Both sides of a second-order energy for a Morse-like well

(a) A particle on the line has H = −d²/dx² + V with V = e^(−2x) − 5e^(−x) (ħ²/2m = 1). E₀ is its lowest energy. Put y = e^(−x) > 0, so that y′ = −y and V = y² − 5y. Adding εO to V, with O = y³ and small ε > 0, changes E₀ by ε⟨O⟩ − ε²χ to second order. Enclose χ.
(b) As in (a), with V = e^(−2x) − 7e^(−x) (which becomes y² − 7y).
(c) As in (a), with V = e^(−2x) − 9e^(−x) (which becomes y² − 9y).

Bounds are rounded outwards (lower ones down, upper ones up). Percentages come from the rounded numbers as printed.

(a) This is the Morse problem, with the state φ = y² e^(−y) and a gap Δ = 3 above it. Averaging over the normalized φ², ⟨yⁿ⁺¹⟩/⟨yⁿ⟩ = (n + 4)/2, so ⟨y³⟩ = 15 and ⟨y⁶⟩ = 945. Then Q = O − ⟨O⟩ = y³ − 15 has the variance ⟨y⁶ − 30y³ + 225⟩ = 945 − 450 + 225 = 720, and χ = (Qφ, (H − E₀)⁻¹Qφ) ≤ ⟨Q²⟩/Δ = 240.

For any g let J = 2⟨gQ⟩ − ⟨g′²⟩, with g′ = dg/dx, and Rφ = Qφ − (H − E₀)gφ. Then ⟨R⟩ = 0 and χ − J = (Rφ, (H − E₀)⁻¹Rφ), so J ≤ χ ≤ J + ⟨R²⟩/Δ.

Take g = 9y/2, so that R = y³ − 9y² + 45y/2 − 15. With ⟨y⟩ = 2, ⟨y²⟩ = 5, ⟨y⁴⟩ = 105/2 and ⟨y⁵⟩ = 210 as well,
  ⟨gQ⟩ = ⟨9y⁴/2 − 135y/2⟩ = 945/4 − 135 = 405/4
  ⟨g′²⟩ = ⟨81y²/4⟩ = 405/4
  ⟨R²⟩ = ⟨y⁶ − 18y⁵ + 126y⁴ − 435y³ + 3105y²/4 − 675y + 225⟩ = 945 − 3780 + 6615 − 6525 + 15525/4 − 1350 + 225 = 45/4
so χ ≥ 405/2 − 405/4 = 405/4 > 101.2 and χ ≤ 405/4 + 15/4 = 105.

So 101.2 ≤ χ ≤ 105.0, a gap of 3.7% of χ itself. Numerically (uncertified) χ ≈ 102.19. On the same scale the lower bound misses it by 0.97%, and the upper bounds 240.0 and 105.0 by 135% and 2.7%.

(b) This is the Morse problem, with the state φ = y³ e^(−y) and a gap Δ = 5 above it. Averaging over the normalized φ², ⟨yⁿ⁺¹⟩/⟨yⁿ⟩ = (n + 6)/2, so ⟨y³⟩ = 42 and ⟨y⁶⟩ = 10395/2. Then Q = O − ⟨O⟩ = y³ − 42 has the variance ⟨y⁶ − 84y³ + 1764⟩ = 10395/2 − 3528 + 1764 = 6867/2, and χ = (Qφ, (H − E₀)⁻¹Qφ) ≤ ⟨Q²⟩/Δ = 6867/10 = 686.7.

Take g = 6y, so that R = y³ − 12y² + 42y − 42. With ⟨y⟩ = 3, ⟨y²⟩ = 21/2, ⟨y⁴⟩ = 189 and ⟨y⁵⟩ = 945 as well,
  ⟨gQ⟩ = ⟨6y⁴ − 252y⟩ = 1134 − 756 = 378
  ⟨g′²⟩ = ⟨36y²⟩ = 378
  ⟨R²⟩ = ⟨y⁶ − 24y⁵ + 228y⁴ − 1092y³ + 2772y² − 3528y + 1764⟩ = 10395/2 − 22680 + 43092 − 45864 + 29106 − 10584 + 1764 = 63/2
so χ ≥ 756 − 378 = 378 and χ ≤ 378 + 63/10 = 3843/10 = 384.3.

So 378.0 ≤ χ ≤ 384.3, a gap of 1.7% of χ itself. Numerically (uncertified) χ ≈ 379.75. On the same scale the lower bound misses it by 0.46%, and the upper bounds 686.7 and 384.3 by 81% and 1.2%.

(c) This is the Morse problem, with the state φ = y⁴ e^(−y) and a gap Δ = 7 above it. Averaging over the normalized φ², ⟨yⁿ⁺¹⟩/⟨yⁿ⟩ = (n + 8)/2, so ⟨y³⟩ = 90 and ⟨y⁶⟩ = 19305. Then Q = O − ⟨O⟩ = y³ − 90 has the variance ⟨y⁶ − 180y³ + 8100⟩ = 19305 − 16200 + 8100 = 11205, and χ = (Qφ, (H − E₀)⁻¹Qφ) ≤ ⟨Q²⟩/Δ = 11205/7 < 1600.8.

Take g = 22y/3, so that R = y³ − 44y²/3 + 66y − 90. With ⟨y⟩ = 4, ⟨y²⟩ = 18, ⟨y⁴⟩ = 495 and ⟨y⁵⟩ = 2970 as well,
  ⟨gQ⟩ = ⟨22y⁴/3 − 660y⟩ = 3630 − 2640 = 990
  ⟨g′²⟩ = ⟨484y²/9⟩ = 968
  ⟨R²⟩ = ⟨y⁶ − 88y⁵/3 + 3124y⁴/9 − 2116y³ + 6996y² − 11880y + 8100⟩ = 19305 − 87120 + 171820 − 190440 + 125928 − 47520 + 8100 = 73
so χ ≥ 1980 − 968 = 1012 and χ ≤ 1012 + 73/7 = 7157/7 < 1022.5.

So 1012.0 ≤ χ ≤ 1022.5, a gap of 1.0% of χ itself. Numerically (uncertified) χ ≈ 1015.31. On the same scale the lower bound misses it by 0.33%, and the upper bounds 1600.8 and 1022.5 by 58% and 0.71%.